Rydberg blockade on a 24-site patch of the maple-leaf lattice, at detuning Δ = 2

24 atoms sit on a triangular grid of spacing 1 (dots are empty):
   .   1   .   .   2   .
 .   .   3   4   5   .   .
   .   6   7   8   9   .
10  11  12   .  13  14  15
   .  16  17  18  19   .
 .   .  20  21  22   .   .
   .  23   .   .  24   .
A radius of 1.9 blockades 78 pairs. No such pair may be doubly excited. In units of half the Rabi frequency, H = −Σ σˣᵢ − Δk on the allowed configurations, where k counts excited atoms and Δ = 2. Bound the lowest energy E₀.

Bounds, including those on Hψ/ψ, ⟨k⟩ and the cliques' levels, are rounded outwards (lower ones down, upper ones up). Widths come from the printed bounds.

Keeping the blockade only inside the cliques {1,3,4}, {2}, {5,7,8,13}, {6,10,11,16}, {9,14,15,19}, {12,17,18,20}, {21,22,24}, {23} enlarges the space, which can only lower the energy. Each clique is then a superatom whose drive grows as √size, with lowest level −(2 + √(4 + 4×4))/2 > −3.237, −(2 + √(4 + 4×3))/2 = −3 and −(2 + √(4 + 4×1))/2 > −2.415, so E₀ ≥ −4×3.237 − 2×3 − 2×2.415 = −23.778.

Off-diagonal elements are ≤ 0, so E₀ ≥ min Hψ/ψ for any ψ > 0 (Barta). The N(k) configurations with k excitations leave at most F(k) atoms free to be excited. Take ψ = 1ᵏ. Then Hψ/ψ (last column) is lowest for an excited set that leaves the most free:
k | N | such a set | its free atoms | F | −k − 2k − F ≥
0 | 1 | {} | {1…24} | 24 | −24
1 | 24 | {1} | {2,5,7…24} | 20 | −23
2 | 198 | {1,2} | {7,8,10…24} | 17 | −23
3 | 714 | {1,2,10} | {7,8,12,13,14,15,17…24} | 14 | −23
4 | 1224 | {1,2,10,15} | {7,8,12,13,17,18,20…24} | 11 | −23
5 | 1038 | {1,2,10,15,23} | {7,8,12,13,17,18,22,24} | 8 | −23
6 | 424 | {1,2,10,15,23,24} | {7,8,12,13,17,18} | 6 | −24
7 | 72 | {1,2,7,10,15,18,23} | {24} | 1 | −22
8 | 3 | {1,2,7,10,15,18,23,24} | {} | 0 | −24
So this ψ gives E₀ ≥ −24.00. From above, ψ = 2.4ᵏ weights the rows by N×5.76ᵏ, mostly k = 4 (3.2%), k = 5 (15.5%), k = 6 (36.6%), k = 7 (35.8%) and k = 8 (8.6%). The unrounded weights give ⟨k⟩ ≥ 6.300, so E₀ ≤ −(2 + 2/2.4)⟨k⟩ ≤ −17.85.

Now let ψ be any function of k. Barta gives E₀ ≥ −23.12 if every ratio r(k) = ψ(k+1)/ψ(k) has F(k)r(k) ≤ 23.12 − 2k − k/r(k−1). Rounding each down:
  r(0) = 23.12/24 → 0.9633
  r(1) = (23.12 − 2 − 1/0.9633)/20 → 1.004
  r(2) = (23.12 − 4 − 2/1.004)/17 → 1.0075
  r(3) = (23.12 − 6 − 3/1.0075)/14 → 1.0101
  r(4) = (23.12 − 8 − 4/1.0101)/11 → 1.0145
  r(5) = (23.12 − 10 − 5/1.0145)/8 → 1.0239
  r(6) = (23.12 − 12 − 6/1.0239)/6 → 0.8766
  r(7) = (23.12 − 14 − 7/0.8766)/1 → 1.1346
and finally 23.12 − 16 − 8/1.1346 ≈ 0.069 ≥ 0. This is a tridiagonal eigenproblem with squared off-diagonals (k+1)F(k) = 24, 40, 51, 56, 55, 48, 42, 8. Rayleigh's upper bound replaces F(k) by its mean (k+1)N(k+1)/N(k), giving 24, 2²×198/24 ≈ 33.0, 3²×714/198 ≈ 32.5, 4²×1224/714 ≈ 27.4, 5²×1038/1224 ≈ 21.2, 6²×424/1038 ≈ 14.7, 7²×72/424 ≈ 8.32, 8²×3/72 ≈ 2.67.

Or each excited atom brings its own factor:
atoms | neighbours | factor | true occupation ≈
1, 2, 10, 15, 23, 24 | 1: {3,4,6} | 1.67 | 0.82
3, 5, 11, 14, 20, 22 | 3: {1,4,6,7,8,12} | 0.62 | 0.01
4, 6, 9, 16, 19, 21 | 4: {1,2,3,5…9} | 0.31 | 0.001
7, 8, 12, 13, 17, 18 | 7: {3,4,5,6,8,11,12,13,17} | 1 | 0.23
Of the 3698 configurations, none is worse than the first of these three:
  {3,5,11,14,20,22} excited, none free: −12 − 6/0.62 ≥ −21.678
  {4,10,12,13,15,21} excited, none free: −12 − 2/0.31 − 2/1.67 − 2/1 ≥ −21.650
  {1,2,7,10,14,20,22} excited, none free: −14 − 3/1.67 − 1/1 − 3/0.62 ≥ −21.636
So E₀ ≥ −21.678, against −24.00 with one factor.

Barta's and Rayleigh's bounds, each optimized separately, with parameters counted after symmetry and widths relative to the 3.684 that driving provably gains below −16:
  ψ(k), from the two tridiagonal eigenvalues (8 parameters): [−23.1172, −18.0182], 138%
  a factor per excited atom (4 parameters): [−21.6058, −19.5351], 56%
  × a function of k (11 parameters): [−20.7392, −19.5563], 32%
  × a factor per free atom (14 parameters, 0.2 s): [−19.9222, −19.6782], 6.6%
  × pair factors at distance 2 in the blockade graph (27 parameters, 0.2 s): [−19.7502, −19.6833], 1.8%
  eigenvector (all 3698 configurations): [−19.6841, −19.6840]

Eigenvectors also give E₀ ≥ −18.1268 at Δ = 1.75 and −21.3207 at 2.25. By concavity in Δ, the ground state's ⟨k⟩ lies between 4(19.684 − 18.1268) = 6.2288 and 4(21.3207 − 19.684) = 6.5468.